An acceptor in a spherical valence band without spin–orbit coupling

The Luttinger parameters are γ₁ = 1 and γ₂ = γ₃ = 0.2. With spin-1 matrices J, in effective atomic units, H = 0.9p² − 0.6(p·J)² − 1/r. Enclose E, the lowest level with total angular momentum F = 2 and odd parity, in the 3D continuum.

Bounds are rounded outwards (lower ones down, upper ones up), and each ε up to which W ≥ 0 is proved is rounded down. Gaps and percentages come from the printed numbers.

The bands' inverse masses are 0.6 and 1.8. The kinetic energy is ½p·Gp for a 9×9 matrix G, whose symmetric choice has eigenvalues 0 (×3), 1.2 (×5) and 3. The momenta commute, so 0.6iε_abc J_c can be added to G_ab for free, which makes them 0.6 (×8) and 4.2.

The kinetic energy is at least 0.3p², and the sector's lowest Coulomb level has n = 2, so E ≥ −1/(2·0.6·2²) ≥ −0.2084. From above, the trial function r e^(−λr) with nℓ = 2p has ⟨H⟩ = 0.54λ² − 0.5λ, and λ = 0.46 gives E ≤ −0.1157.

To prove E ≥ ε, show that H − ε has no negative eigenvalue. For a share t of the kinetic energy, write H − ε = [t(p² + λ²)/2 − 1/r] + W. The bracket is diagonal in the Sturmians, which are Coulomb functions with the common exponent λ and ⟨1/r⟩ = 1. Its entries are tλn − 1, with n = radial nodes + ℓ + 1, so only the first few are negative. W is a sum of squares ‖Xψ‖². Projecting each Xψ on a few Sturmians can only lower it, and leaves a finite matrix (Bazley–Fox).

Take t = 0.59, λ = 0.73 and ε = −0.1573, so that W = ½p·(G − 0.59)p + 0.0000945. Drop the last term, which is positive. Let c₁ to c₈ be ψ's coefficients on (nℓ) = 2p, 3p, 4p, 4f, 5p, 5f, 6p, 6f. The bracket is nonnegative on all others, and on these it gives
  −0.1386c₁² + 0.2921c₂² + 0.7228c₃² + 0.7228c₄² + 1.1535c₅² + 1.1535c₆² + 1.5842c₇² + 1.5842c₈².
Projected on n ≤ 5, the term in p·(G − t)p adds
  0.3514(c₁ + 0.4549c₂ − 0.1142c₃ + 1.686c₄ − 0.2019c₅ + 0.7450c₆ − 0.1068c₇ + 0.3161c₈)²
  + 0.4068(c₂ + 0.4442c₃ − 0.1163c₄ − 0.4438c₅ + 1.638c₆ − 0.2348c₇ + 0.6949c₈)²
  + 0.3768(c₃ − 0.2618c₄ + 0.007665c₅ − 0.003010c₆ − 0.5287c₇ + 1.564c₈)²
  + 0.03522(c₄ + 0.2782c₆ − 0.03553c₈)²
  + 0.006786(c₅ − 0.3927c₆ + (2√7/7)c₇ − 0.8331c₈)²
  + 0.03191(c₆ + (√2/3)c₈)²
  + 0.001825(c₇)²
  + 0.02425(c₈)².
The sum has the diagonal 0.213, 0.772, 1.18, 1.79, 1.25, 2.48, 1.72, 2.77. Eliminating c₈ down to c₁ gives the pivots 2.77, 1.67, 2.36, 1.20, 1.73, 0.965, 0.496, 0.0026. With no negative pivots, E ≥ −0.1573.

Now every square is projected on n ≤ N + 1. The upper bound is Rayleigh–Ritz's on n ≤ N, with its own λ, and both are checked in interval arithmetic.
N | functions | λ | t | lower | upper | gap/binding | seconds, given λ
2 | 1 | 0.75 | 0.567 | −0.1598 | −0.115 | 0.29 | 0.09
3 | 2 | 0.7 | 0.598 | −0.1580 | −0.115 | 0.28 | 0.1
4 | 4 | 0.7 | 0.598 | −0.15652 | −0.15502 | 0.0096 | 0.1
6 | 8 | 0.7 | 0.598 | −0.15613 | −0.15588 | 0.0016 | 0.1
8 | 12 | 1.2 | 0.21 | −0.156033 | −0.155982 | 3.3e-4 | 0.1
11 | 18 | 1.2 | 0.21 | −0.1560047 | −0.1559948 | 6.3e-5 | 0.2
15 | 26 | 1.5 | 0.13 | −0.1559986 | −0.15599735 | 8.0e-6 | 0.2
21 | 38 | 1.5 | 0.13 | −0.15599774 | −0.15599758 | 1.0e-6 | 0.2
The binding energy obeys 0.15599758 ≤ −E ≤ 0.15599774, and relative gaps use its lower end. The earlier lower bounds fall short of the best upper one by 34% (heaviest mass) and 0.83% (the worked projection).

At N = 11 and λ = 1.2, a small t leaves more Sturmians with tλn < 1, and a large t makes W ≥ 0 fail sooner:
t | 1/(tλ) | W ≥ 0 is proved up to ε = | lower
0.02 | 41.7 | −0.0144 | none found
0.05 | 16.7 | −0.0360 | none found
0.1 | 8.33 | −0.0720 | −0.156009
0.21 | 3.97 | −0.1512 | −0.1560047
0.4 | 2.08 | −0.2880 | −0.289

The best Ritz function's moments (uncertified), with the first trial's in brackets, are ⟨1/r⟩ ≈ 0.312 (0.230), ⟨r⟩ ≈ 4.11 (5.43) and ⟨p²⟩ ≈ 0.466 (0.212). The weights of ℓ = 1 and 3 are 0.8536 and 0.1464.

Other levels, bounded the same way:
sector | level | lower | upper | level − E ≥ | ≤
F = 1, even | 1 | −0.63415 | −0.63413 | −0.47816 | −0.47813
F = 3, even | 1 | −0.07056 | −0.07055 | 0.08543 | 0.08545

Varying a factor on γ₂ and γ₃:
factor | binding at least | at most
0.3 | 0.12593 | 0.12594
0.6 | 0.13376 | 0.13378
0.9 | 0.14891 | 0.14892
1 | 0.15599 | 0.15600